Temple and Lehmann bounds for the Hellmann pseudopotential in the s wave

In the continuum in three dimensions, H = −½∇² + V(r) in atomic units, with V(r) = −1/r + 20e^(−0.5r)/r. Bound the lowest level E with ℓ = 0, using N-term polynomials in r times r e^(−0.06r) or in r² times r e^(−0.002r²) as reduced radial functions. Errors are relative to the binding energy.

Bounds are rounded outwards (lower ones down, upper ones up), and Temple's parameter ρ is rounded down. Errors and the gap come from the printed numbers.

Temple's bound, E ≥ ⟨H⟩ − σ²/(ρ − ⟨H⟩) with σ² = ⟨H²⟩ − ⟨H⟩², follows from (H − E)(H − ρ) ≥ 0. It needs a ρ above ⟨H⟩ and no higher than the rest of this sector's spectrum. Interval arithmetic shows V ≥ −0.02524 − 0.0899680512 sech²(0.062r). That Pöschl–Teller potential, a constant plus ½[α²s(s − 1)/sinh²(αr) − α²b(b + 1) sech²(αr)] with α = 0.062, s = 1 and b = 6.36, adds ½[−α²(b − s − 2n)²] to that constant for n nodes. It therefore has its second level at −0.02524 + ½[−(0.062·3.36)²] ≈ −0.04694, so take ρ = −0.047. For reference, node counting gives −0.05928 < E < −0.05927. The tables give the N-term Ritz upper bound, that state's variance and Temple bound, and Lehmann's lower bound. Brackets give errors from the middle of the node count's interval.

For u = r e^(−0.06r), Hu/u = −0.94/r − 0.0018 + 20e^(−0.5r)/r. ⟨1/r⟩ = 3/50 = 0.06 and ⟨e^(−0.5r)/r⟩ = 54/24025 ≈ 0.00224766, so ⟨H⟩ ≈ −0.0132468. The square is 0.8836/r² + 0.003384/r + 0.00000324 − 37.6e^(−0.5r)/r² − 0.072e^(−0.5r)/r + 400e^(−r)/r², so ⟨H²⟩ ≈ 0.0064 + 0.0002 + 3×10⁻⁶ − 0.0524 − 0.0002 + 0.3086 ≈ 0.2626 and σ² ≈ 0.2624. As ⟨H⟩ isn't below ρ, there is no lower bound yet.
With u normalized and ru added, the matrices of 1, H and H² are S ≈ [[1, 25], [25, 833.333]], H ≈ [[−0.0132468, −0.83999], [−0.83999, −23.7983]] and G ≈ [[0.26258, 0.225167], [0.225167, 1.11703]]. From the unrounded entries, Ritz's equation is λ² − 0.0343782λ − 0.00187359 ≈ 0.
N | Ritz | its σ² | its Temple bound | Lehmann
1 | −0.0132 (78%) | 0.262 | none | none
2 | −0.0293 (51%) | 0.0118 | none | none
3 | −0.0383 (35%) | 0.00203 | none | none
4 | −0.0450 (24%) | 0.00442 | none | none
6 | −0.051449163 (13%) | 0.0394572724 | −8.92 (14900%) | −2.82 (4660%)
8 | −0.05188 (12%) | 0.0517 | −10.7 (18000%) | −0.950 (1500%)
At N = 8 (90 ms), the Ritz state's innermost 1% of probability carries over 99% of σ², and its outermost 1% carries under 1%.

For u = r e^(−0.002r²), Hu/u = −1/r + 0.006 − 0.000008r² + 20e^(−0.5r)/r. ⟨1/r⟩ = √10/(25√π) ≈ 0.0713650, ⟨r²⟩ = 375 and ⟨e^(−0.5r)/r⟩ ≈ 0.00209336, so ⟨H⟩ ≈ −0.0264978. The square is 1/r² − 0.012/r + 0.000036 + 0.000016r − 0.000000096r² + 0.000000000064r⁴ − 40e^(−0.5r)/r² + 0.24e^(−0.5r)/r − 0.00032r e^(−0.5r) + 400e^(−r)/r², so ⟨H²⟩ ≈ 0.0080 − 0.0009 + 0.00004 + 0.0003 − 0.00004 + 0.00002 − 0.0443 + 0.0005 − 0.00001 + 0.2266 ≈ 0.1902 and σ² ≈ 0.1895. As ⟨H⟩ isn't below ρ, there is no lower bound yet.
Adding r²u gives S ≈ [[1, 375], [375, 234375]], H ≈ [[−0.0264978, −16.6348], [−16.6348, −8354.68]] and G ≈ [[0.190182, 1.01605], [1.01605, 332.355]]. From the unrounded entries, Ritz's equation is λ² + 0.0222827λ − 0.000590249 ≈ 0.
N | Ritz | its σ² | its Temple bound | Lehmann
1 | −0.0264 (55%) | 0.189 | none | none
2 | −0.0378 (36%) | 0.0201 | none | none
3 | −0.0428 (28%) | 0.0110 | none | none
4 | −0.0466 (21%) | 0.00640 | none | none
6 | −0.05198 (12%) | 0.00198 | −0.450 (659%) | −0.1163 (96%)
8 | −0.055229 (6.8%) | 0.0005121 | −0.1175 (98%) | −0.0936 (58%)
At N = 8 (2.7 s), the Ritz state's innermost 1% of probability carries 58% of σ², and its outermost 1% carries 8%. The node count's ρ = −0.0327 would take Lehmann's bound to −0.0614 (3.6%).

With ρ = −0.047, the tables give at best −0.0936 ≤ E ≤ −0.055229, a gap of 65%.